Landau levels with both Rashba and Dresselhaus coupling

An electron in the continuum plane has H = ½π² + (σ_xπ_y − σ_yπ_x) + 0.3(σ_xπ_x − σ_yπ_y), with π = p + (−y, x) for a field B = 2, Pauli matrices σ and ħ = m = e = 1. With n the Landau index, the parity (−1)ⁿσ_z is conserved. Enclose E, the lowest Landau level of parity +1.

Bounds, including intermediate ones, are rounded outwards (lower ones down, upper ones up). Relative gaps and percentages come from the printed numbers.

The state (n, σ_z) has energy 2(n + ½). The Rashba term joins (n, ↑) to (n + 1, ↓), with the squared element 2·2·1²(n + 1) = 4(n + 1). The Dresselhaus term joins (n, ↓) to (n + 1, ↑), with 0.36(n + 1). The sector is a chain with energies aᵢ and bonds bᵢ from i to i + 1:
i | n, spin | aᵢ | bᵢ²
0 | 0, ↑ | 1 | 4
1 | 1, ↓ | 3 | 0.72
2 | 2, ↑ | 5 | 12
3 | 3, ↓ | 7 | 1.44
4 | 4, ↑ | 9 | 20
5 | 5, ↓ | 11 | 2.16
6 | 6, ↑ | 13 | 28
7 | 7, ↓ | 15 | 2.88

Completing the square on the lowering operator leaves 1 − 2 = −1 for ↑ and 1 − 0.18 = 0.82 for ↓, so H ≥ −1.

Cutting the chain gives upper bounds. For lower bounds, Cauchy–Schwarz trades each bond b of the tail for shifts −w and −b²/w of its two sites. If the tail then stays above ε, there are at most as many levels below ε as negative pivots dᵢ = aᵢ − ε − bᵢ²/dᵢ₊₁.

Keep 3 sites, with w alternating between 2 and 0.2 from b₂ on. Site 3 becomes 7 − 0.2 − 12/2 ≥ 0.800, and site 4 becomes 9 − 2 − 1.44/0.2 ≥ −0.200. Every two sites these rise by 0 and 0.40. At ε = −0.299:
  d₂ = 5.299 − 2 ≈ 3.299
  d₁ = 3.299 − 0.72/3.299 ≈ 3.080752
  d₀ = 1.299 − 4/3.080752 ≈ 0.00062
With no negative pivots, E ≥ −0.299. The plain cut at ε = −0.274 has
  d₂ = 5.274
  d₁ = 3.274 − 0.72/5.274 ≈ 3.13748
  d₀ = 1.274 − 4/3.13748 ≈ −0.00091
With one negative pivot, E ≤ −0.274.

Keep 6 sites, with w alternating between 0.2 and 2 from b₅ on. Site 6 becomes 13 − 2 − 2.16/0.2 ≥ 0.2000000, and site 7 becomes 15 − 0.2 − 28/2 ≥ 0.8000000. Every two sites these rise by 0.40 and 0. At ε = −0.2931192:
  d₅ = 11.2931192 − 0.2 ≈ 11.093
  d₄ = 9.2931192 − 20/11.093 ≈ 7.4902
  d₃ = 7.2931192 − 1.44/7.4902 ≈ 7.100868
  d₂ = 5.2931192 − 12/7.100868 ≈ 3.603185
  d₁ = 3.2931192 − 0.72/3.603185 ≈ 3.09329599
  d₀ = 1.2931192 − 4/3.09329599 ≈ 0.00000014
With no negative pivots, E ≥ −0.2931192. The plain cut at ε = −0.2931159 has
  d₅ = 11.2931159
  d₄ = 9.2931159 − 20/11.2931159 ≈ 7.522125486
  d₃ = 7.2931159 − 1.44/7.522125486 ≈ 7.101680646
  d₂ = 5.2931159 − 12/7.101680646 ≈ 3.60337503
  d₁ = 3.2931159 − 0.72/3.60337503 ≈ 3.09330323
  d₀ = 1.2931159 − 4/3.09330323 ≈ −0.00000013
With one negative pivot, E ≤ −0.2931159.

In exact arithmetic, with gaps relative to the cyclotron energy 2:
sites | first w | lower | upper | relative gap | seconds
1 | 2 | −1.1 | 1.1 | 1.1 | 0.03
2 | 0.22 | −0.300 | −0.236 | 0.032 | 0.04
3 | 2 | −0.299 | −0.274 | 0.013 | 0.03
4 | 0.2 | −0.29315 | −0.29241 | 3.7e-4 | 0.03
5 | 2 | −0.29314 | −0.29297 | 8.5e-5 | 0.03
6 | 0.2 | −0.2931192 | −0.2931159 | 1.7e-6 | 0.04
8 | 0.19 | −0.2931189264 | −0.2931189203 | 3.1e-9 | 0.04

The eigenstate's weights on sites 0 to 5 are about 0.6911, 0.2889, 0.0160, 0.0038, 9.8e-5 and 1.6e-5 (uncertified). They give ⟨σ_z⟩ ≈ 0.414. Second-order perturbation theory from site 0 gives 1 − 4/2 ≈ −1.000, which is below the best lower bound by 35% of 2.

The first three levels of each parity:
parity | level | lower | upper
+1 | 1 | −0.29312 | −0.29311
+1 | 2 | 2.16985 | 2.16986
+1 | 3 | 4.31991 | 4.31992
−1 | 1 | 0.46574 | 0.46575
−1 | 2 | 1.41613 | 1.41614
−1 | 3 | 3.68521 | 3.68522
The ground level has parity +1, and the first gap lies between 0.75885 and 0.75887.